A sum of squares for the XY model on a pentagon

Each site has a spin ½ with Pauli matrices X, Y, Z, and a string is a product of these. Enclose the lowest eigenvalue E₀ of
  H = X₁X₂ + X₁X₅ + X₂X₃ + X₃X₄ + X₄X₅ + Y₁Y₂ + Y₁Y₅ + Y₂Y₃ + Y₃Y₄ + Y₄Y₅

Bounds are rounded outwards (lower ones down, upper ones up). Unless stated otherwise, percentages come from the rounded numbers as printed.

Giving each term its own lowest eigenvalue, E₀ ≥ −10. The aim is to write the energy as a constant plus squares A†A, whose means cannot be negative. H is unchanged by the site permutations (1 2 3 4 5) and (1 2)(3 5). Average the ground state over the group that these generate, and write ≃ between operators that then have equal means. Then H ≃ 5X₁X₂ + 5Y₁Y₂. In A†A, two strings with real coefficients leave a cross term only if they commute, and a relative factor i reverses that. Take
  A₁ = 2X₃X₄ − 2Y₁Y₅ + 2iY₂Z₃X₄ − 3Y₁Y₄
    A₁†A₁ = 21 − 8Y₁X₃X₄Y₅ + 8Y₂Y₃ + 12Y₄Y₅ − 12Y₁Y₂Z₃Z₄ ≃ 21 − 8Y₁Y₂X₃X₄ + 20Y₁Y₂ − 12Y₁Y₂Z₃Z₄
  A₂ = 4X₂X₃ − 2Y₁Y₅ − 2iX₁Z₂Y₃ + iY₂Z₃X₄ + 2iY₁X₄Z₅ + iX₁Y₄Z₅ + 5X₁X₃ − 2Z₂Z₃ + 2Y₁Y₄
    A₂†A₂ = 63 − 16Y₁X₂X₃Y₅ + 40X₁X₂ + 16Y₂Y₃ + 16Y₁X₂X₃Y₄ + 8Z₁Z₂Y₃Y₅ + 8X₄X₅ + 8Y₁Z₂Z₃Y₅ − 8Y₄Y₅ − 4X₁X₂X₃X₄ − 4Z₂Y₃Y₄Z₅ + 20Z₂Z₃ + 8X₁X₃ − 8Z₁Z₂Y₃Y₄ + 4Y₁Y₂Z₃Z₅ + 10X₁Y₂Y₃X₄ − 4X₂X₄ + 4Y₁Y₂Z₃Z₄ + 4Z₁Z₄ − 20Z₁X₃X₄Z₅ + 8Z₄Z₅ + 4Z₁Z₅ − 8Y₁Z₂Z₃Y₄ ≃ 63 − 16Y₁Y₂X₃X₄ + 48X₁X₂ + 8Y₁Y₂ + 16Y₁X₂X₃Y₄ + 4Y₁Y₂Z₃Z₄ − 4X₁X₂X₃X₄ + 32Z₁Z₂ + 4X₁X₃ + 10X₁Y₂Y₃X₄ + 4Z₁Z₃ − 20Z₁Z₂X₃X₄
  A₃ = 9 + 2X₁X₂ + 3X₂X₃ + 2X₃X₄ + 2Y₁Y₂ + 3Y₂Y₃ + 2Y₃Y₄ − X₁X₄ − Y₁Y₄ + Z₁Z₅
    A₃² = 118 + 36X₁X₂ + 54X₂X₃ + 36X₃X₄ + 36Y₁Y₂ + 54Y₂Y₃ + 36Y₃Y₄ − 18X₁X₄ − 18Y₁Y₄ + 18Z₁Z₅ + 8X₁X₃ + 2X₁X₂X₃X₄ − 8Z₁Z₂ + 8X₁X₂Y₃Y₄ + 8X₂X₄ − 18Z₂Z₃ − 6Y₁X₂X₃Y₄ + 6Z₁X₂X₃Z₅ + 8Y₁Y₂X₃X₄ − 8Z₃Z₄ + 4Z₁X₃X₄Z₅ + 8Y₁Y₃ + 2Y₁Y₂Y₃Y₄ + 8Y₂Y₄ − 6X₁Y₂Y₃X₄ + 6Z₁Y₂Y₃Z₅ + 4Z₁Y₃Y₄Z₅ − 2Z₁Z₄ ≃ 118 + 126X₁X₂ + 126Y₁Y₂ − 2X₁X₃ − 2Y₁Y₃ − 16Z₁Z₂ + 2X₁X₂X₃X₄ + 16Y₁Y₂X₃X₄ − 6Y₁X₂X₃Y₄ + 10Z₁Z₂X₃X₄ + 2Y₁Y₂Y₃Y₄ − 6X₁Y₂Y₃X₄ + 10Y₁Y₂Z₃Z₄ − 2Z₁Z₃
Let W = 2A₁†A₁ + A₂†A₂ + 2A₃², and compare it with the energy term by term:
operator | coefficient in W | in 60H
X₁X₂ | 48 + 2·126 = 300 | 300
Y₁Y₂ | 2·20 + 8 + 2·126 = 300 | 300
Y₁Y₂X₃X₄ | 2·(−8) − 16 + 2·16 = 0 | 0
Y₁Y₂Z₃Z₄ | 2·(−12) + 4 + 2·10 = 0 | 0
Y₁X₂X₃Y₄ | 16 + 2·(−6) = 4 | 0
X₁X₂X₃X₄ | −4 + 2·2 = 0 | 0
Z₁Z₂ | 32 + 2·(−16) = 0 | 0
X₁X₃ | 4 + 2·(−2) = 0 | 0
X₁Y₂Y₃X₄ | 10 + 2·(−6) = −2 | 0
Z₁Z₃ | 4 + 2·(−2) = 0 | 0
Z₁Z₂X₃X₄ | −20 + 2·10 = 0 | 0
Y₁Y₃ | 2·(−2) = −4 | 0
Y₁Y₂Y₃Y₄ | 2·2 = 4 | 0
1 | 2·21 + 63 + 2·118 = 341 | 0
So 60H ≃ W − 341 − 4Y₁X₂X₃Y₄ + 2X₁Y₂Y₃X₄ + 4Y₁Y₃ − 4Y₁Y₂Y₃Y₄. As ⟨W⟩ ≥ 0 and no string's mean exceeds 1 in size, E₀ ≥ (−341 − 4 − 2 − 4 − 4)/60 = −71/12 ≥ −5.9167.

For an upper bound, start from the uniform mixture with X₂X₃ = Y₂Y₃ = Y₁Y₅ = Y₄Y₅ = −1. With c = cos θ and s = sin θ, U = exp(iθG/2) has U†PU = cP + i·sPG if P anticommutes with G. Apply U in turn for
  G = X₁Y₄Z₅, c₁ = 21/29, s₁ = 20/29
  G = Y₁X₄Z₅, c₂ = 21/29, s₂ = 20/29
  G = X₃Z₄Y₅, c₃ = 24/25, s₃ = 7/25
  G = Z₁X₂Y₅, c₄ = 24/25, s₄ = 7/25
Only products of the fixed strings have nonzero means in the starting state, so ⟨X₁X₂⟩ = −c₂s₄ = −147/725, ⟨X₁X₅⟩ = −s₁c₃ = −96/145, ⟨X₂X₃⟩ = −1, ⟨X₃X₄⟩ = −c₁s₃ = −147/725, ⟨X₄X₅⟩ = −s₂c₄ = −96/145, ⟨Y₁Y₂⟩ = ⟨Y₃Y₄⟩ = 0, ⟨Y₁Y₅⟩ = −c₂c₄ = −504/725, ⟨Y₂Y₃⟩ = −c₃c₄ = −576/625, ⟨Y₄Y₅⟩ = −c₁c₃ = −504/725. This gives ⟨H⟩ = −147/725 − 96/145 − 1 − 147/725 − 96/145 − 504/725 − 576/625 − 504/725 = −5.0416.

Hence −5.9167 ≤ E₀ ≤ −5.0416, a gap of 17% of the trial energy's depth below the spectrum's mean (at 0). Numerically (uncertified) E₀ ≈ −5.2361, so the lower bound has 78% of the slack. Of the unrounded lower bound's slack in the ground state, in shares rounded to add up, the squares in turn hold 24%, 17%, 24%, and the leftover terms 35%.